The order of the low levels of FC¹³⁺ at R = 0.25 bohr

Two electrons move in the continuum around fixed nuclei: F and C are a distance R apart, where R = 0.25. In atomic units Ĥ = h₁ + h₂ + 1/r₁₂, with h = −∇²/2 − 9/r_F − 6/r_C. Energies omit the nuclear repulsion, 54/0.25 = 216. The point group is C∞v, of whose rotations about the z axis only multiples of 45° are used to sort the states. Levels are numbered 1¹Σ⁺, 2¹Σ⁺, … in each sector. How much of their order can be proved?

Bounds are rounded outwards (lower ones down, upper ones up). Gaps come from the printed numbers.

The states of h below −5.6 are counted by the eigenvalues above 1 of its Birman–Schwinger kernel. Expanding that in 1300 Sturmians, with a bound on the rest, shows that eigenvalue number 31 is at most 0.93, so there are only 30: 10×σ + 6×π + 3×δ + φ. Gaussian orbitals |i⟩ approximate those, and 3×σ + 2×π more allow for correlation. Bounds on their residuals prove h ≥ Σ eᵢ|i⟩⟨i| − 5.6(1 − P), where P projects on all 37. These are the main ones used below, with their radius about the centre of charge, their mean inverse distance from each kind of centre (which shows where they sit) and their e:

orbital | √⟨r²⟩ | ⟨1/r_F⟩ | ⟨1/r_C⟩ | e
1σ | 0.191 | 8.60 | 5.12 | −66.570
2σ | 0.302 | 4.66 | 5.96 | −35.962
1π | 0.421 | 3.05 | 2.85 | −24.589
3σ | 0.572 | 2.68 | 2.15 | −21.067
4σ | 0.80 | 1.82 | 2.05 | −14.144
5σ | 0.70 | 1.83 | 1.87 | −13.133
2π | 0.74 | 1.71 | 1.73 | −12.716
1δ | 0.78 | 1.56 | 1.54 | −12.042
3π | 0.98 | 1.46 | 1.40 | −11.444
6σ | 1.2 | 1.32 | 1.15 | −10.253

Without repulsion a configuration has its bare energy, the sum of its e. A state with an electron outside P is only known to lie above −66.570 − 5.6 = −72.170, a ceiling on every bound from these orbitals. Bazley's projection restores part of the repulsion: by Cauchy–Schwarz, 1/r₁₂ is at least the operator that is (Q r₁₂ Q)⁻¹ on a set Q of configurations and 0 elsewhere, so that replacement lowers every level. Here Q holds all 1369 products, and the true Ĥ in the same space gives upper bounds (17 s). Each gap is relative to the level's distance below the one-electron ion at −66.561.

level | leading configuration (uncertified) | its bare energy | lower | upper | gap
1¹Σ⁺ | (1σ)² over 99% | −66.570 − 66.570 = −133.140 | −128.104 | −127.628 | 0.78%
1³Σ⁺ | 1σ 2σ over 99% | −66.570 − 35.962 = −102.532 | −99.547 | −99.466 | 0.25%
2¹Σ⁺ | 1σ 2σ over 99% | −66.570 − 35.962 = −102.532 | −98.269 | −97.849 | 1.3%
1³Π | 1σ 1π over 99% | −66.570 − 24.589 = −91.159 | −88.611 | −88.528 | 0.38%
1¹Π | 1σ 1π 99% | −66.570 − 24.589 = −91.159 | −88.238 | −88.016 | 1.0%
2³Σ⁺ | 1σ 3σ over 99% | −66.570 − 21.067 = −87.637 | −85.607 | −85.566 | 0.22%
3¹Σ⁺ | 1σ 3σ 99% | −66.570 − 21.067 = −87.637 | −85.316 | −85.165 | 0.81%
3³Σ⁺ | 1σ 4σ 99% | −66.570 − 14.144 = −80.714 | −79.212 | −79.160 | 0.41%
4¹Σ⁺ | 1σ 4σ 98% | −66.570 − 14.144 = −80.714 | −79.071 | −78.946 | 1.0%
4³Σ⁺ | 1σ 5σ 99% | −66.570 − 13.133 = −79.703 | −78.054 | −77.967 | 0.76%
5¹Σ⁺ | 1σ 5σ 99% | −66.570 − 13.133 = −79.703 | −78.025 | −77.919 | 0.93%
2³Π | 1σ 2π 99% | −66.570 − 12.716 = −79.286 | −77.710 | −77.641 | 0.62%
2¹Π | 1σ 2π 99% | −66.570 − 12.716 = −79.286 | −77.690 | −77.607 | 0.75%
1³Δ | 1σ 1δ 99% | −66.570 − 12.042 = −78.612 | −77.216 | −77.078 | 1.3%
1¹Δ | 1σ 1δ 99% | −66.570 − 12.042 = −78.612 | −77.212 | −77.061 | 1.4%
3³Π | 1σ 3π 99% | −66.570 − 11.444 = −78.014 | −76.721 | −76.671 | 0.49%
3¹Π | 1σ 3π 98% | −66.570 − 11.444 = −78.014 | −76.635 | −76.538 | 0.97%
5³Σ⁺ | 1σ 6σ 99% | −66.570 − 10.253 = −76.823 | −75.727 | −75.686 | 0.45%

The same calculation puts every other level at −75.646 or above, so exactly 5·1 + 4·2 + 5·3 + 4·6 = 52 states lie lower, counting each level's spin and spatial degeneracy. The proved order is 1¹Σ⁺ < 1³Σ⁺ < 2¹Σ⁺ < 1³Π < 1¹Π < 2³Σ⁺ < 3¹Σ⁺ < 3³Σ⁺ < 4¹Σ⁺ < {4³Σ⁺, 5¹Σ⁺} < {2³Π, 2¹Π} < {1³Δ, 1¹Δ} < 3³Π < 3¹Π < 5³Σ⁺, with overlapping enclosures in braces.

Separate Temple–Lehmann bounds with correlated Gaussians narrow 1¹Σ⁺ to [−127.6412814, −127.6412360], 1³Σ⁺ to [−99.471091, −99.470623], 2¹Σ⁺ to [−97.8702, −97.8687] and 1³Π to [−88.53639, −88.53476].

Where one configuration makes up at least half of both a triplet and a singlet of the same symmetry, the best of these enclosures test Hund's rule. The means are those of the pure configuration in each spin:

configuration | levels | ⟨r₁₂⟩ | ⟨1/r₁₂⟩ | singlet − triplet | lower level
1σ 2σ | 1³Σ⁺, 2¹Σ⁺ | 0.378, 0.291 | 3.08, 4.79 | [1.600423, 1.602391] | triplet
1σ 1π | 1³Π, 1¹Π | 0.446, 0.405 | 2.66, 3.24 | [0.29676, 0.52039] | triplet
1σ 3σ | 2³Σ⁺, 3¹Σ⁺ | 0.558, 0.547 | 2.09, 2.53 | [0.250, 0.442] | triplet
1σ 4σ | 3³Σ⁺, 4¹Σ⁺ | 0.776, 0.772 | 1.57, 1.78 | [0.089, 0.266] | triplet
1σ 5σ | 4³Σ⁺, 5¹Σ⁺ | 0.680, 0.678 | 1.77, 1.84 | [−0.058, 0.135] | undecided
1σ 2π | 2³Π, 2¹Π | 0.710, 0.708 | 1.67, 1.72 | [−0.049, 0.103] | undecided
1σ 1δ | 1³Δ, 1¹Δ | 0.754, 0.753 | 1.55, 1.57 | [−0.134, 0.155] | undecided
1σ 3π | 3³Π, 3¹Π | 0.933, 0.927 | 1.35, 1.49 | [0.036, 0.183] | triplet